H₂⁺ at a bond length of 1 in a spheroidal cavity: a two-sided bound from Temple's inequality, and the terms that raise the lower bound

An electron moves around two fixed nuclei on the z axis: A, of charge 1, at z = −0.5, and B, of charge 1, at z = 0.5. Its distances are a from A and b from B. A hard wall confines it to a + b ≤ 2. E is the ground-state energy. In atomic units, without the constant Coulomb energy between A and B,
  H = −∇²/2 + V, with V = −1/a − 1/b.
The task is to bound E from both sides, without a basis set. Proved bounds are rounded outwards at each step, starting from unrounded values. The window and the final percentages come from the printed energies, and a number after “at most” is rounded up.

Use the prolate spheroidal coordinates λ = a + b and μ = a − b, and let p = λ² − μ², so that 1 ≤ λ ≤ 2, −1 ≤ μ ≤ 1 and V = −4λ/p. The lowest state is unique and has no nodes, so it is a function of λ and μ that is even in μ. With Δ = ∇²,
  |∇λ|² = 4(λ² − 1)/p, |∇μ|² = 4(1 − μ²)/p, ∇λ·∇μ = 0, Δλ = 8λ/p, Δμ = −8μ/p.

Let E₁ be the next level among states of this form, or the start of their continuum if there is none. On these states (H − E)(H − E₁) ≥ 0, as no level lies between. For a trial state with mean ⟨H⟩ < E₁ and variance σ² = ⟨H²⟩ − ⟨H⟩², that gives
  ⟨H⟩ − σ²/(E₁ − ⟨H⟩) ≤ E ≤ ⟨H⟩ (Temple's inequality).
E₁ may be replaced by a proved lower bound that is still above ⟨H⟩, but not by a variational estimate, which is too high. So first bound E₁ from below.

Share the kinetic energy between K = −κ∇²/2 − 1/a − 1/b and L = −η²∇²/2, with κ + η² = 1.
Take K first, without the wall. In every state of this symmetry ⟨1/a⟩ = ⟨1/b⟩, so both nuclei may be put at A. Dropping the condition on parity can then only lower each level. The result is hydrogen-like, with levels −2/(κn²), and among all states with this angular momentum about the axis there is one with n = 1 below those with n = 2. So its two lowest levels are at least K₀ = −2/κ and K₁ = −1/(2κ).
Now take L. The spheroid lies inside a sphere of radius 1, which has lower levels. The kinetic energy's levels are η²j²/2, where for the two lowest of this symmetry j is the first zero of the Bessel function of order 1/2 (j² > 9.86) or 5/2 (j² > 33.21). So its two lowest levels are at least L₀ = 4.93η² and L₁ = 16.6η².
By Weyl's inequality, E₁ is at least K₁ + L₀ and at least K₀ + L₁. Scan η from 0 to 0.95 in steps of 0.05. Some of the results, including the best, are:
  η | K₁ + L₀ | K₀ + L₁
  0 | −0.5 | −2.0
  0.3 | −0.2 | −0.8
  0.6 | 0.9 | 2.8
  0.9 | 1.3 | 2.9
  0.8 | 1.7 | 5.0
The best is η = 0.8, which proves E₁ ≥ 5.0.

So use E₁ ≥ 5. Now take ψ = wP exp(−S), where w = 2 − λ vanishes on the wall. For any function g,
  H(g exp(−S)) = (Wg + ∇S·∇g − Δg/2) exp(−S), with W = V + ΔS/2 − |∇S|²/2.
The variance is the mean square of Hψ/ψ − ⟨H⟩, the deviation of the local energy. Each round shows how much of it lies in a few regions, but chooses its term by scanning a fixed list of 12 terms for P and 3 for S, with S limited to three terms in all. A constant in a denominator is tried at two values, and the better is used. Terms are ranked by the lower bound that they give. The best term, one of the next four, the one with the lowest ⟨H⟩ and a few drawn at random are shortlisted and optimized more thoroughly, and the best of them is kept. A large variational calculation, which is no part of the proof, is done first to set the regions and the constants, to measure gains and to judge when to stop.
The tables below are only computed. Those of the shortlists use unrounded values, and leave out near-ties with the best. For each state that is kept, P is optimized again after S is rounded, and ⟨H⟩ and σ² are enclosed by quadrature with rigorous error bounds.

Start with S = 0.45λ and P = 1.
Then ⟨H⟩ ≈ 2.1512 and σ² ≤ 1.19. Temple's correction is at most 1.19/2.84 ≤ 0.420, which proves 1.731 ≤ E ≤ 2.152.

Round 1. Of four regions, which may overlap, those with the most variance are:
  region | probability | share of σ² | mean deviation there
  min(a, b) < 0.21 | 10% | 62% | 1.7
  λ < 1.04 | 8% | 35% | 0.4
  λ > 1.61 | 8% | 25% | 0.9
With all the parameters optimized again for each shortlisted term:
  term | its coefficient | ⟨H⟩ | σ² | lower bound
  μ² in P | −0.19 | 2.12602 | 0.248 | 2.0396
  μ⁴ in S | 0.12 | 2.13150 | 0.446 | 1.976
  μ⁴ in P | −0.11 | 2.13215 | 0.461 | 1.971
  λ³ in P | −0.033 | 2.15237 | 0.630 | 1.931
  1/(3 + λ + μ) + 1/(3 + λ − μ) in P | −1.3 | 2.12666 | 0.0964 | 2.0931
Keep 1/(3 + λ + μ) + 1/(3 + λ − μ) in P, although μ² in P gives a lower ⟨H⟩. Rounded, S = 0.85λ and P = 1 − 1.3(1/(3 + λ + μ) + 1/(3 + λ − μ)).
Then ⟨H⟩ ≈ 2.12650 and σ² ≤ 0.0963. Temple's correction is at most 0.0963/2.87 ≤ 0.0336, which proves 2.0928 ≤ E ≤ 2.1265.

Round 2. Of four regions, which may overlap, those with the most variance are:
  region | probability | share of σ² | mean deviation there
  min(a, b) < 0.21 | 9% | 39% | 0.44
  λ < 1.04 | 8% | 7% | −0.09
  λ > 1.61 | 8% | 19% | −0.13
With all the parameters optimized again for each shortlisted term:
  term | its coefficient | ⟨H⟩ | σ² | lower bound
  μ² in S | 0.35 | 2.12090 | 0.0136 | 2.1162
  λ in P | −0.18 | 2.12292 | 0.0310 | 2.1121
  λ²μ² in P | −0.016 | 2.12136 | 0.0326 | 2.1100
  μ⁶ in P | no gain (meaning under about 1% of what is left to gain)
  λμ⁴ in P | −0.0073 | 2.12526 | 0.0813 | 2.0970
  μ²/λ in P | 0.20 | 2.12111 | 0.0166 | 2.1153
Keep μ² in S. Rounded, S = −0.32λ + 0.35μ² and P = 1 − 3.09(1/(3 + λ + μ) + 1/(3 + λ − μ)).
Then ⟨H⟩ ≈ 2.120871 and σ² ≤ 0.0137. Temple's correction is at most 0.0137/2.87 ≤ 0.00478, which proves 2.11609 ≤ E ≤ 2.12088.

Round 3. Of four regions, which may overlap, those with the most variance are:
  region | probability | share of σ² | mean deviation there
  min(a, b) < 0.21 | 8% | 27% | −0.03
  λ < 1.04 | 8% | 21% | 0.13
  λ > 1.61 | 8% | 50% | 0.14
With all the parameters optimized again for each shortlisted term:
  term | its coefficient | ⟨H⟩ | σ² | lower bound
  1/(0.5 + λ + μ) + 1/(0.5 + λ − μ) in P | 0.011 | 2.1208985 | 0.0103 | 2.11731
  μ⁴ in P | 0.0057 | 2.1208818 | 0.0126 | 2.11652
  μ⁶ in P | 0.0030 | 2.1208770 | 0.0129 | 2.11641
  μ²/λ in P | 0.10 | 2.1208939 | 0.00888 | 2.11781
  λ in P | −0.22 | 2.1207883 | 0.00227 | 2.120001
  λ² in S | 0.15 | 2.1207443 | 7.90×10⁻⁴ | 2.120470
Keep λ² in S. Rounded, S = 0.05λ + 0.176μ² + 0.152λ² and P = 1 + 0.01(1/(3 + λ + μ) + 1/(3 + λ − μ)).
Then ⟨H⟩ ≈ 2.1207455 and σ² ≤ 8.04×10⁻⁴. Temple's correction is at most 8.04×10⁻⁴/2.87 ≤ 2.81×10⁻⁴, which proves 2.120464 ≤ E ≤ 2.120746.

Round 4. Of four regions, which may overlap, those with the most variance are:
  region | probability | share of σ² | mean deviation there
  min(a, b) < 0.21 | 8% | 37% | −0.014
  λ < 1.04 | 8% | 22% | −0.027
  λ > 1.61 | 8% | 26% | −0.033
With all the parameters optimized again for each shortlisted term:
  term | its coefficient | ⟨H⟩ | σ² | lower bound
  μ² in P | 0.26 | 2.1207339 | 2.59×10⁻⁴ | 2.120644
  1/λ in P | 0.048 | 2.1207386 | 4.58×10⁻⁴ | 2.120579
  λ² in P | −0.053 | 2.1207374 | 3.48×10⁻⁴ | 2.120617
  μ²/λ in P | no gain
Keep μ² in P. Rounded, S = −0.13λ + 0.31μ² + 0.172λ² and P = 1 + 2.6(1/(3 + λ + μ) + 1/(3 + λ − μ)) + 0.248μ².
Then ⟨H⟩ ≈ 2.12073357 and σ² ≤ 2.62×10⁻⁴. Temple's correction is at most 2.62×10⁻⁴/2.87 ≤ 9.13×10⁻⁵, which proves 2.1206422 ≤ E ≤ 2.1207336.

Round 5. Of four regions, which may overlap, those with the most variance are:
  region | probability | share of σ² | mean deviation there
  λ < 1.04 | 8% | 13% | −0.018
  λ > 1.61 | 8% | 50% | −0.018
  μ² < 0.0034 | 8% | 7% | −0.002
With all the parameters optimized again for each shortlisted term:
  term | its coefficient | ⟨H⟩ | σ² | lower bound
  λ³ in P | −0.0076 | 2.12073047 | 8.93×10⁻⁵ | 2.1206995
  μ⁶ in P | 0.0033 | 2.12073314 | 2.47×10⁻⁴ | 2.1206473
  λ² in P | −0.031 | 2.12073205 | 2.04×10⁻⁴ | 2.1206612
  1/λ in P | 0.062 | 2.12073007 | 7.63×10⁻⁵ | 2.1207036
Keep 1/λ in P. Rounded, S = −0.1λ + 0.295μ² + 0.176λ² and P = 1 + 0.81(1/(3 + λ + μ) + 1/(3 + λ − μ)) + 0.161μ² + 0.063/λ.
Then ⟨H⟩ ≈ 2.12073012 and σ² ≤ 7.70×10⁻⁵. Temple's correction is at most 7.70×10⁻⁵/2.87 ≤ 2.69×10⁻⁵, which proves 2.1207032 ≤ E ≤ 2.1207302.
Only five rounds were planned, so stop here.

The window is 2.7×10⁻⁵ wide. The large variational calculation gives E ≈ 2.1207295 and E₁ ≤ 14.3 (computed). So 97% of the window lies below E, and a better bound on E₁ could cut Temple's correction by at most 77%.